Testing a local energy with a kink for a quartic-plus-sextic potential on the line

(a) A particle on the line has H = −d²/dx² + V with V = 2x⁶ + x⁴ (ħ²/2m = 1). E₀ is its lowest energy. It is claimed that ξ = exp(|x|/2 − 15x²/16) has Hξ/ξ ≥ C = 13/8 for x ≠ 0, and hence that E₀ ≥ C. Check the argument and its conclusion.
(b) As in (a), with V = 2x⁶ + 2x⁴, ξ = exp(|x|/2 − 17x²/16) and C = 11/6.
(c) As in (a), with V = 2x⁶ + 9x⁴, ξ = exp(|x|/2 − 11x²/8) and C = 5/2.

Bounds are rounded outwards (lower ones down, upper ones up). Gaps and percentages come from the rounded numbers as printed.

(a) The ground state has no node, so work among even states. By symmetry all formulas are written for x > 0.

With W = −ξ′/ξ = 15x/8 − 1/2 and U = V + W′ − W²,
  W′ = 15/8 and W² = 225x²/64 − 15x/8 + 1/4
  U = 2x⁶ + x⁴ − 225x²/64 + 15x/8 + 13/8
  U − 13/8 = 2x⁶ + x⁴ − 225x²/64 + 15x/8 = x²(x − 2/3)²(2x² + 8x/3 + 11/3) + (100/27)x(x − 7/10)² + 23x²/576 + 13x/216 ≥ 0
so the premise is right. But W jumps from 1/2 to −1/2 at the origin, which adds −δ(x) to U. The argument proves only H + δ(x) ≥ 13/8.

The state ψ = e^(−ax²/2) has ⟨xⁿ⁺²⟩/⟨xⁿ⟩ = (n + 1)/(2a), and kinetic energy a/2. So ⟨H⟩ = a/2 + 15/(4a³) + 3/(4a²), which has a minimum near a = 2.33, and a = 5/2 gives E₀ ≤ 5/4 + 6/25 + 3/25 = 161/100 = 1.61. That is less than C, so the conclusion is false.

A valid lower bound. For real W(x), integrating ‖ψ′ + Wψ‖² by parts gives H = A†A + U, with A = d/dx + W and U = V + W′ − W² (W(0) = 0 leaves no boundary term). As A†A ≥ 0, E₀ ≥ inf U, and a number lies under U if the difference can be written with no negative term. With W = kx³ + bx² + ax, U = (2 − k²)x⁶ − 2bkx⁵ + (−2ak − b² + 1)x⁴ − 2abx³ + (3k − a²)x² + 2bx + a, and inf U is largest near a = 1.56, b = −0.270 and k = 1.16. For W = 23x³/20 − 21x²/80 + 31x/20,
  W′ = 69x²/20 − 21x/40 + 31/20 and W² = 529x⁶/400 − 483x⁵/800 + 23257x⁴/6400 − 651x³/800 + 961x²/400
  U = 271x⁶/400 + 483x⁵/800 − 16857x⁴/6400 + 651x³/800 + 419x²/400 − 21x/40 + 31/20
  U − 297/200 = (x − 1/4)²[x(x − 7/8)²(271x/400 + 681/320) + (25613/25600)(x − 1)² + 2459x/102400 + 281/25600] + 253x/102400 + 73/40960 ≥ 0
so E₀ ≥ 297/200 = 1.485.

So 1.485 ≤ E₀ ≤ 1.610, a gap of 8.2% of the zero-point energy. Numerically (uncertified) E₀ ≈ 1.5202. On the same scale the lower bound misses it by 2.3%, and the upper by 5.9%. C = 1.625 lies above the numerical E₀ by 6.9% of that scale.

(b) With W = −ξ′/ξ = 17x/8 − 1/2 and U = V + W′ − W²,
  W′ = 17/8 and W² = 289x²/64 − 17x/8 + 1/4
  U = 2x⁶ + 2x⁴ − 289x²/64 + 17x/8 + 15/8
  U − 11/6 = 2x⁶ + 2x⁴ − 289x²/64 + 17x/8 + 1/24 = (x − 2/3)²(2x⁴ + 8x³/3 + 14x²/3 + 136x/27 + 3/32) + 169x²/5184 + 11x/972 ≥ 0
so the premise is right. But W jumps from 1/2 to −1/2 at the origin, which adds −δ(x) to U. The argument proves only H + δ(x) ≥ 11/6.

The state ψ = e^(−ax²/2) has ⟨xⁿ⁺²⟩/⟨xⁿ⟩ = (n + 1)/(2a), and kinetic energy a/2. So ⟨H⟩ = a/2 + 15/(4a³) + 3/(2a²), which has a minimum near a = 2.47, and a = 5/2 gives E₀ ≤ 5/4 + 6/25 + 6/25 = 173/100 = 1.73. That is less than C, so the conclusion is false.

A valid lower bound. With W = kx³ + bx² + ax, U = (2 − k²)x⁶ − 2bkx⁵ + (−2ak − b² + 2)x⁴ − 2abx³ + (3k − a²)x² + 2bx + a, and inf U is largest near a = 1.68, b = −0.187 and k = 1.19. For W = 6x³/5 − x²/6 + 5x/3,
  W′ = 18x²/5 − x/3 + 5/3 and W² = 36x⁶/25 − 2x⁵/5 + 145x⁴/36 − 5x³/9 + 25x²/9
  U = 14x⁶/25 + 2x⁵/5 − 73x⁴/36 + 5x³/9 + 37x²/45 − x/3 + 5/3
  U − 817/500 = (x − 1/5)²[x(x − 19/20)²(14x/25 + 211/125) + (776161/864000)(x − 840/881)² + 499x²/172800] + 97x²/56250 + 646x/703125 ≥ 0
so E₀ ≥ 817/500 = 1.634.

So 1.634 ≤ E₀ ≤ 1.730, a gap of 5.8% of the zero-point energy. Numerically (uncertified) E₀ ≈ 1.6571. On the same scale the lower bound misses it by 1.4%, and the upper by 4.4%. C ≈ 1.8333 lies above the numerical E₀ by 11% of that scale.

(c) With W = −ξ′/ξ = 11x/4 − 1/2 and U = V + W′ − W²,
  W′ = 11/4 and W² = 121x²/16 − 11x/4 + 1/4
  U = 2x⁶ + 9x⁴ − 121x²/16 + 11x/4 + 5/2
  U − 5/2 = 2x⁶ + 9x⁴ − 121x²/16 + 11x/4 = x²(x − 1/2)²(2x² + 2x + 21/2) + 10x(x − 163/320)² + 1591x/10240 ≥ 0
so the premise is right. But W jumps from 1/2 to −1/2 at the origin, which adds −δ(x) to U. The argument proves only H + δ(x) ≥ 5/2.

The state ψ = e^(−ax²/2) has ⟨xⁿ⁺²⟩/⟨xⁿ⟩ = (n + 1)/(2a), and kinetic energy a/2. So ⟨H⟩ = a/2 + 15/(4a³) + 27/(4a²), which has a minimum near a = 3.24, and a = 3 gives E₀ ≤ 3/2 + 5/36 + 3/4 = 43/18 < 2.389. That is less than C, so the conclusion is false.

A valid lower bound. With W = bx³ + ax, U = (2 − b²)x⁶ + (9 − 2ab)x⁴ + (3b − a²)x² + a, and inf U is largest near a = 2.29 and b = 1.41. For W = 11x³/8 + 9x/4,
  W′ = 33x²/8 + 9/4 and W² = 121x⁶/64 + 99x⁴/16 + 81x²/16
  U = 7x⁶/64 + 45x⁴/16 − 15x²/16 + 9/4
  U − 139/64 = 7x⁶/64 + 45x⁴/16 − 15x²/16 + 5/64 = (45/16)(x² − 1/6)² + 7x⁶/64 ≥ 0
so E₀ ≥ 139/64 > 2.171.

So 2.171 ≤ E₀ ≤ 2.389, a gap of 9.4% of the zero-point energy. Numerically (uncertified) E₀ ≈ 2.3110. On the same scale the lower bound misses it by 6.1%, and the upper by 3.4%. C = 2.5 lies above the numerical E₀ by 8.2% of that scale.